Temple and Schur bounds for Cu₃Gd as a cubane

Sites 1, 2, 3 are Cu²⁺ (s = 1/2); site 4 is Gd³⁺ (s = 7/2). H = Σ J Sᵢ·Sⱼ over 6 bonds (model values, cm⁻¹):
J = 130 on 1–2
J = 100 on 1–3
J = 90 on 2–3
J = −2 on 1–4, 2–4, 3–4
Bound E(S), the lowest energy of total spin S, and find the ground state's spin.

Bounds are rounded outwards (lower ones down, upper ones up), and the terms of Schur's sum are rounded up. Errors and differences come from the printed numbers.

With S(…) summing spins, H is H₀ = 130 S₁·S₂ + 90 S(1,2)·S₃ − 2 S(1,2,3)·S₄ plus V = 10 S₁·S₃. If S(1,2) and S(1,2,3) have spins a and b, H₀ has Kambe's levels ε = 20 a(a+1) + 46 b(b+1) − S(S+1) − 115.5. Also 10 S₁·S₃ ≥ −10×(1/2)×(1/2 + 1) = −7.5.

By Weyl, a sector's nth level is at least its nth ε − 7.5; ρ is this bound for n = 2. Its first Kambe state has ⟨H⟩ = η ≥ E, where each bond of V adds J × projection factors × the dot product of the groups it joins. V's squared elements w to other states follow from 6j symbols, and only nonzero ones are listed. Temple gives E ≥ η − Σw/(ρ − η) if η < ρ. The Schur complement gives E ≥ L if L < ρ and Σ w/(ε − 7.5 − L) ≤ η − L.

S = 4, 3 multiplets: (a, b) = (0, 1/2) at ε = −101, (1, 1/2) at −61, (1, 3/2) at 77.
  η = −101 + 0 = −101, and ρ = −68.5.
  To (1, 1/2) at −61: w = 10²×3/16 = 18.75
  Temple: E ≥ −101 − 18.75/32.5 ≥ −101.577.
  Schur: L = −101.568 works, as 18.75/33.068 ≤ 0.5671 ≤ 0.568.

S = 3, 3 multiplets: (a, b) = (0, 1/2) at ε = −93, (1, 1/2) at −53, (1, 3/2) at 85.
  η = −93 + 0 = −93, and ρ = −60.5.
  To (1, 1/2) at −53: w = 10²×3/16 = 18.75
  Temple: E ≥ −93 − 18.75/32.5 ≥ −93.577.
  Schur: L = −93.568 works, as 18.75/33.068 ≤ 0.5671 ≤ 0.568.

Diagonalization certifies −101.52776 ≤ E(4) ≤ −101.52775. Errors from that upper end, relative to η − E ≈ −101 + 101.52775 = 0.52775, with Schur and Ritz keeping the lowest Kambe states exactly:
  Weyl: ≥ −108.5 (1321%)
  Temple: ≥ −101.577 (9.3%)
  1 state: ≥ −101.568 (7.6%), ≤ −101 (100%)
  2 states: ≥ −101.52776 (<0.01%), ≤ −101.52775 (<0.01%)

For other spins Weyl gives E(5) ≥ 59.5 from (1, 3/2), E(2) ≥ 83.5 from (1, 3/2). So S = 4 is lowest, by between −93.568 + 101.52775 = 7.95975 and −93 + 101.52776 = 8.52776 cm⁻¹.